Stark shift of 2,6-dimethylpyrazine at 60 kV/cm

Treat 2,6-dimethylpyrazine (SMILES Cc1cncc(C)n1) as a rigid rotor with principal axes a, b and c, ignoring nuclear spin. Its calculated dipole (B3LYP/def2-SVPD) is 0.7 D along the b axis. With no angular momentum about the field, a state is a function of the field's direction n = (x, y, z) in the frame (a, b, c). In GHz, with its rounded rotational constants, a coupling of 0.5034 per D·kV/cm and L = −i n×∇ on the unit sphere,

H = 3.62 L_x² + 1.91 L_y² + 1.27 L_z² − 21.1y.

Bound its lowest eigenvalue E, and how well 60 kV/cm orients the dipole. All claims are about this model, not about experiment.

Bounds, including derived ones and any figure marked "at least", are rounded outwards (lower ones down, upper ones up). Gaps and percentages come from the printed bounds.

The field term alone gives E ≥ −21.1. To use the kinetic energy, take Barta's bound E ≥ min Hψ/ψ with ψ = exp(k·n). The linear part of this local energy is (4.89k_y − 21.1)y, when k_x = k_z = 0, and the rest is −3.62(n×k)_x² − 1.91(n×k)_y² − 1.27(n×k)_z². Cancelling the linear part, with k ≈ (0, 4.31, 0), proves E ≥ −67.4, worse than before. The better choice k = (0, 1.5, 0) has

Hψ/ψ ≈ −13.765y − 2.858x² − 8.145z².

Add 8.15(x² + y² + z² − 1), which is zero, and complete the squares:

5.293x² + 8.15(y − 0.8445)² + 0.005z² − 13.962.

Done in exact fractions, this gives E ≥ −13.97.

From above, k = (0, 2, 0) has |⟨n⟩| = coth 2|k| − 1/(2|k|) = 0.750671, with |k| = 2.00000, and energy (0.750671/2.00000)(2.445·2² − 21.1·2). Hence E ≤ −12.16.

For a convergent ladder, keep the spherical harmonics up to J, and within the rest replace the field term by its minimum, −21.1. That lowers H and leaves only shell J + 1 coupled; higher shells lie above 1.27(J + 2)(J + 3) − 21.1. At J = 0 the coupled levels solve E = −21.1²/[3(−16.21 − E)], the rest of shell 1 lies at −17.92 and −15.57, and the bound is the least of all these.

J | lower | Ritz (upper) | gap/|E| | time
0 | −23 | 0 | 187% | 5 ms
1 | −17.2 | −9.9 | 59% | 6 ms
2 | −12.92 | −12.01 | 7.4% | 6 ms
3 | −12.343 | −12.299 | 0.36% | 7 ms
4 | −12.3223 | −12.3207 | 0.013% | 10 ms
5 | −12.321709 | −12.321678 | 0.00025% | 10 ms
6 | −12.321701 | −12.321700 | 8.1×10⁻⁶% | 10 ms

So the exponentials miss E by 13% from below and 1.3% from above, and the ladder passes them at J = 2 and J = 3. Second-order perturbation theory, −(21.1²/4.89)/3 = −30.3, is too low by at least 17. Harmonic libration about the field, with quanta 7.321 and 12.36, gives half their sum less 21.1, or −11.26, too high by at least 1.0.

E is concave in the field, and its slope against the relative field is −21.1⟨cos⟩, for the angle between dipole and field. At 59.4 and 60.6 kV/cm it is at least −12.16057 and −12.4831, against at most −12.3217 midway. So (−12.16057 + 12.3217)/0.01 ≤ 21.1⟨cos⟩ ≤ (−12.3217 + 12.4831)/0.01, and for 2,6-dimethylpyrazine ⟨cos⟩ lies in [0.7636, 0.7650]. The next eigenvalue of this H, 3.18 above E without a field, lies in [−4.876464, −4.876453] by the last row's matrices, which is 7.44523 to 7.44525 above it.

Gaps and ratios use the printed bounds unless stated. Intermediate decimals and uncertified values are each rounded from full precision. The comparisons with E use the table's best bounds, which are tighter than the worked exponentials'.